A conformal image of the disc, of degree 9

The region is the image of |z| < 1 under f = z + 3z⁸/40 + 2z⁹/45. Bound the lowest eigenvalue λ of the continuum −∇² with a hard wall.

Bounds are rounded outwards (lower ones down, upper ones up). Gaps and percentages come from the printed bounds.

Here f′ = 1 + 3z⁷/5 + 2z⁸/5, and 3/5 + 2/5 ≤ 1, so Re f′ > 0 and f is one-to-one. Pulled back to the disc, with z = r exp(iθ), the problem is −∇²ψ = λ|f′|²ψ. The area is π(1 + 9/200 + 4/225) ≤ 1.06278π, so with j = 2.4048255…, Faber–Krahn gives λ ≥ j²/1.06278 ≥ 5.441. The trial state 1 − r² gives λ ≤ 1/(1/6 + 1/2000 + 2/12375) ≤ 5.977. The torsion function solves −∇²w₁ = |f′|² term by term:

source | term of w₁ | ∫source×w₁/π
1 | (1 − r²)/4 | 0.126694
9r¹⁴/25 | 9(1 − r¹⁶)/6400 | 0.001293
4r¹⁶/25 | (1 − r¹⁸)/2025 | 0.000461
12r¹⁵/25 × cos θ | (r − r¹⁷)/600 × cos θ | 0.000021
6r⁷/5 × cos 7θ | 3(r⁷ − r⁹)/80 × cos 7θ | 1/3200
4r⁸/5 × cos 8θ | (r⁸ − r¹⁰)/45 × cos 8θ | 0.000099

The last column adds up to m₁ ≤ 0.12889. The disc with the same torsional rigidity πm₁ has a lower level (Kohler-Jobin), so λ ≥ j²/√(8m₁) ≥ 5.6952. Iterate −∇²wₙ₊₁ = |f′|²wₙ exactly, with mₙ = ∫|f′|²wₙ/π and m₀ = area/π. Then wₙ has the energy m₂ₙ₋₁/m₂ₙ, an upper bound, and the variance m₂ₙ₋₂/m₂ₙ − (m₂ₙ₋₁/m₂ₙ)². From below, Payne–Rayner's (∫ψ)² ≥ (4π/λ)∫ψ² gives λ²ⁿ⁺¹ ≥ 4/m₂ₙ, and Temple can use λ₂ ≥ 10.8, twice Faber–Krahn's bound (Krahn–Szegő).

n | m₂ₙ₋₁ | m₂ₙ | variance | Payne–Rayner | Temple | upper | Temple's gap/upper | time so far
1 | 0.1288806 | 0.02143548 | 13.43 | 5.7144 | 3.207 | 6.013 | 47% | 2 ms
2 | 0.003691236 | 0.0006392227 | 0.19 | 5.7448 | 5.737 | 5.775 | 0.66% | 20 ms
3 | 0.0001108084 | 1.921215×10⁻⁵ | 0.0063 | 5.7515 | 5.7663 | 5.76763 | 0.023% | 0.1 s

The best mixtures of the first two, three and four iterates put λ in [5.750, 5.769], [5.767315, 5.767364] and [5.767360, 5.767362]. Against the last upper bound, Faber–Krahn is 5.7% too low, and Kohler-Jobin 1.3%.